Building the Kantorovich potential of three electrons on 9 sites of a diamond lattice

A finite lattice model has three electrons, at most one per site. With coordinates in units of 1/√3, the sites are A (2,3,0), B (1,2,1), C (3,4,1), D (2,1,2), E (0,3,2), F (4,3,2), G (1,0,3), H (3,2,3), J (2,3,4). The Coulomb pair energy 100/r is rounded to w = 100, 61, 52, 43, 40, 35 at squared distances r² = 1, 8/3, 11/3, 16/3, 19/3, 8. The mean occupations are ρ = A 0.3, B 0.5, C 0.5, D 0.4, E 0.4, F 0.3, G 0.3, H 0.1, J 0.2. A plan is a mixture of configurations (lists of occupied sites) with these means, and V is the least mean repulsion of any plan. No quantum state with these occupations has less.

The pair energies are
    B   C   D   E   F   G   H   J
A 100 100  61  61  61  40  52  43
B      61 100 100  52  61  61  52
C          52  52 100  35  61  52
D              61  61 100 100  61
E                  43  52  52  61
F                      40 100  61
G                          61  52
H                             100

Given any potential u on the sites, call a configuration's repulsion minus its sum of u its net energy. If c is the lowest of the 84 net energies, averaging gives V ≥ c + Σ u_i ρ_i. Start from the Hartree potential Σ_{j≠i} w_ij ρ_j, rounded: u = A 193, B 191, C 159, D 189, E 165, F 170, G 149, H 206, J 158. The lowest is AEH, with c = 165 − 193 − 165 − 206 = −399, so V ≥ −399 + 522.4 = 123.4.

If every lowest configuration has at most k electrons in a set S, but ρ(S) > k, raising u on S by δ gains δ(ρ(S) − k), until a fuller configuration ties. Each step scans many sets for an S with a large gain. It lists the configurations that are lowest, then one that ties with them soonest and its present net energy.
1. S = BCDEFGJ has ρ = 2.6 but gets 1 from AEH. DEF has 3 there, at 165 − 189 − 165 − 170 = −359, so δ = 40/2 = 20. Now u = (193, 211, 179, 209, 185, 190, 169, 206, 178), c = −419, V ≥ 155.4.
2. S = ABCDEG has ρ = 2.4 but gets 2 from AEH, DEF. CDE has 3 there, at 165 − 179 − 209 − 185 = −408, so δ = 11. Now u = (204, 222, 190, 220, 196, 190, 180, 206, 178), c = −441, V ≥ 159.8.
3. S = ABCEFJ has ρ = 2.2 but gets 2 from AEH, CDE, DEF. AEF has 3 there, at 165 − 204 − 196 − 190 = −425, so δ = 16. Now u = (220, 238, 206, 220, 212, 206, 180, 206, 194), c = −473, V ≥ 163.
4. S = ABDG has ρ = 1.5 but gets 1 from AEF, AEH, BCJ, BFJ, CDE, DEF. BFG has 2 there, at 153 − 238 − 206 − 180 = −471, so δ = 2. Now u = (222, 240, 206, 222, 212, 206, 182, 206, 194), c = −475, V ≥ 164.
5. S = ABCDFH has ρ = 2.1 but gets 2 from AEF, AEH, BCJ, BFG, BFJ, CDE, DEF. BCH has 3 there, at 183 − 240 − 206 − 206 = −469, so δ = 6. Now u = (228, 246, 212, 228, 212, 212, 182, 212, 194), c = −487, V ≥ 164.6.
6. S = ABD has ρ = 1.2 but gets 1 from AEF, AEH, BCH, BCJ, BFG, BFJ, CDE, DEF. ADE has 2 there, at 183 − 228 − 228 − 212 = −485, so δ = 2. Now u = (230, 248, 212, 230, 212, 212, 182, 212, 194), c = −489, V ≥ 165.
7. S = ACG has ρ = 1.1 but gets at most 1 from ADE, ADF, ADJ, AEF, AEH, BCH, BCJ, BFG, BFJ, CDE, DEF. BCG has 2 there, at 157 − 248 − 212 − 182 = −485, so δ = 4. Now u = (234, 248, 216, 230, 212, 212, 186, 212, 194), c = −493, V ≥ 165.4.

The lowest configurations can now be mixed into ρ, and such a plan attains the bound:
probability | configuration | repulsion | sum of u
0.2 | BCJ | 61 + 52 + 52 = 165 | 658
0.2 | BFG | 52 + 61 + 40 = 153 | 646
0.2 | CDE | 52 + 52 + 61 = 165 | 658
0.1 | ADE | 61 + 61 + 61 = 183 | 676
0.1 | ADF | 61 + 61 + 61 = 183 | 676
0.1 | AEH | 61 + 52 + 52 = 165 | 658
0.1 | BCG | 61 + 61 + 35 = 157 | 650
Hence V = 0.2·165 + 0.2·153 + 0.2·165 + 0.1·183 + 0.1·183 + 0.1·165 + 0.1·157 = 165.4, which is 95.75 below the mean field, Σ_{i<j} w_ij ρ_i ρ_j = 261.15. Relative to that 95.75, the gap was 44% initially, 5.8% after step 2, 1.5% after step 4 and 0.42% after step 6.

Since c doesn't depend on ρ, the same u is a tangent bound for every other density:
charge moved | tangent bound | exact | an optimal plan
0.1 from H to J | 165.4 − 0.1·18 = 163.6 | 163.6 | 0.2 BCJ + 0.2 BFG + 0.2 CDE + 0.1 ADE + 0.1 ADJ + 0.1 AEF + 0.1 BCG
0.2 from E to C | 165.4 + 0.2·4 = 166.2 | 166.4 | 0.2 ADF + 0.2 BCG + 0.2 BCJ + 0.2 CDE + 0.1 AFG + 0.1 BCH
0.3 from D to C | 165.4 − 0.3·14 = 161.2 | 169.2 | 0.2 AEF + 0.2 BCG + 0.2 BCJ + 0.1 ACG + 0.1 BCH + 0.1 CDE + 0.1 CEF
0.4 from D to G | 165.4 − 0.4·44 = 147.8 | 152.8 | 0.4 BCG + 0.2 EFG + 0.1 AEF + 0.1 AEH + 0.1 AGJ + 0.1 BCJ